Density-matrix conditions for a seven-site cluster with 12 bonds in the Hubbard model

The seven sites have one orbital each, and the 12 bonds are 1–2–…–7, 1–4, 1–6, 2–6, 3–5, 3–7 and 4–7. The Hamiltonian is H = −t Σ hᵢⱼ + U Σ nᵢ↑nᵢ↓, where hᵢⱼ = Σσ (c†ᵢσ cⱼσ + h.c.) hops along a bond. Here t = −1 and U = 8, so energies are in units of |t|.

We bound E₀, the lowest energy of this finite lattice model with four electrons and any spin, by minimizing ⟨H⟩ under conditions that every two-electron density matrix obeys. The dual solutions are verified in interval arithmetic.

Bounds are rounded outwards (lower ones down, upper ones up). Gaps, gains and their percentages come from the printed numbers.

The one-electron levels are −2.587, −2, 0 (three times), 1.113 and 3.474, so four free electrons close a shell below a gap of 2.000. The best determinant found, which breaks spin symmetry with |n↑ − n↓| up to 0.64, gives E₀ ≤ −5.783 and a Lanczos vector of spin 0 over 441 determinants gives E₀ ≤ −6.976, a correlation energy of 1.193.

Averaged over spin rotations and the four permutations of the sites that preserve H, the one- and two-electron density matrices have 245 distinct entries, which fix ⟨H⟩ and are tied by ⟨Σnᵢ⟩ = 4 and ⟨c†c(Σnᵢ − 4)⟩ = 0. Condition D asks for ⟨A†A⟩ ≥ 0 for every combination A of products cc, which gives blocks of 28 singlet and 21 triplet pairs. Alone, it lets all 6 electron pairs take the ground state of two electrons with the one-body terms divided by 3. That energy is at least −1.4632 for a singlet and −1.5290 for a triplet, so E₀ ≥ 6×(−1.5290) = −9.1740.

Q does the same for c†c†, and G for c†c less a constant, with 49 charge and 49 spin operators. T1 and T2 ask for ⟨A†A + AA†⟩ ≥ 0 with A made of ccc or of c†cc, in which three-electron terms cancel; T2 has 343 spin-½ and 147 spin-3/2 operators. Symmetry splits the blocks further.

conditions | largest block | seconds | E₀ ≥ | gap/correlation energy
DQ | 14 | 0.1 | −7.927 | 80%
DG | 21 | 0.2 | −7.155 | 15%
DQG | 21 | 0.2 | −7.136 | 13%
DQG + T1 | 40 | 0.4 | −7.081 | 8.8%
DQG + T2 terms within a bond | 34 | 0.3 | −7.132 | 13%
DQG + T2 terms on any two sites | 55 | 0.3 | −7.104 | 11%
DQG + T1 + T2 | 124 | 2.1 | −6.995 | 1.6%

The optima found violate the missing conditions by these lowest eigenvalues, for A with a unit vector of coefficients over distinct products of spin orbitals.

optimum | Q (singlet, triplet) | G (charge, spin) | T1 (spin ½, 3/2) | T2 (spin ½, 3/2)
D | −1.0, ≈ 0 | −2.0, ≈ 0 | −1.0, ≈ 0 | −2.0, ≈ 0
DQ | imposed | −0.14, −0.21 | −0.081, −0.055 | −0.23, −0.25
DG | −0.036, ≥ 0 | imposed | −0.054, −0.00098 | −0.078, −0.021
DQG | imposed | imposed | −0.023, ≥ 0 | −0.050, −0.020
DQG + T1 | imposed | imposed | imposed | −0.022, −0.017

A most violated T2 operator at the DQG optimum has 1%, 67% and 32% of its weight on one, two and three sites. Of the 0.141 that T1 and T2 gain together, T1 alone brings 39% and T2 within bonds 3%. Taking one block out of DQG lowers its unrounded bound by 2.610 for D's singlets, 0.252 for G's spin block, 0.038 for G's charge block, 0.019 for Q's singlets and 0.017 for D's triplets, and by under 0.001 for Q's triplets. Some of the uncertified optimal moments compare with the symmetry-averaged trial state's as follows.

moment | DQ | DQG | all five | trial state
⟨n₁⟩ | 0.606 | 0.615 | 0.622 | 0.623
⟨n₃⟩ | 0.630 | 0.639 | 0.646 | 0.647
⟨n₅⟩ | 0.482 | 0.474 | 0.462 | 0.461
⟨n₆⟩ | 0.564 | 0.545 | 0.539 | 0.538
⟨n₁↑n₁↓⟩ | 0.006 | 0.012 | 0.016 | 0.016
⟨n₃↑n₃↓⟩ | 0.008 | 0.015 | 0.019 | 0.020
⟨n₅↑n₅↓⟩ | 0.001 | 0.007 | 0.008 | 0.008
⟨n₆↑n₆↓⟩ | 0.004 | 0.014 | 0.016 | 0.016
⟨h₁₂⟩ | −0.759 | −0.730 | −0.771 | −0.782
⟨h₁₄⟩ | −1.035 | −0.908 | −0.920 | −0.925
⟨h₁₆⟩ | −0.437 | −0.441 | −0.432 | −0.427
⟨h₃₄⟩ | −0.489 | −0.463 | −0.538 | −0.545
⟨h₃₅⟩ | −0.549 | −0.546 | −0.524 | −0.522
⟨S₁·S₂⟩ | −0.099 | −0.047 | −0.055 | −0.056
⟨S₁·S₄⟩ | −0.289 | −0.209 | −0.235 | −0.239
⟨S₁·S₆⟩ | −0.010 | −0.0003 | 0.006 | 0.010
⟨S₃·S₄⟩ | −0.016 | 0.022 | 0.009 | 0.013
natural occupation 1 | 1.889 | 1.825 | 1.789 | 1.786
natural occupation 2 | 1.750 | 1.625 | 1.690 | 1.703
natural occupation 3 | 0.111 | 0.226 | 0.233 | 0.231
natural occupation 4 | 0.111 | 0.155 | 0.142 | 0.138

As U varies, the first three rungs give these lower bounds.

U | best determinant | trial spin | E₀ ≤ | DQ | DG | DQG | last gap/correlation energy
−4 | −11.814 | 0 | −12.745 | −26.052 | −12.835 | −12.835 | 9.7%
1 | −8.5811 | 0 | −8.6409 | −8.726 | −8.6440 | −8.6433 | 4.0%
2 | −7.991 | 0 | −8.217 | −8.458 | −8.232 | −8.229 | 5.3%
4 | −6.849 | 0 | −7.616 | −8.165 | −7.678 | −7.668 | 6.8%
8 | −5.783 | 0 | −6.976 | −7.927 | −7.155 | −7.136 | 13%
16 | −5.186 | 0 | −6.487 | −7.777 | −6.815 | −6.794 | 24%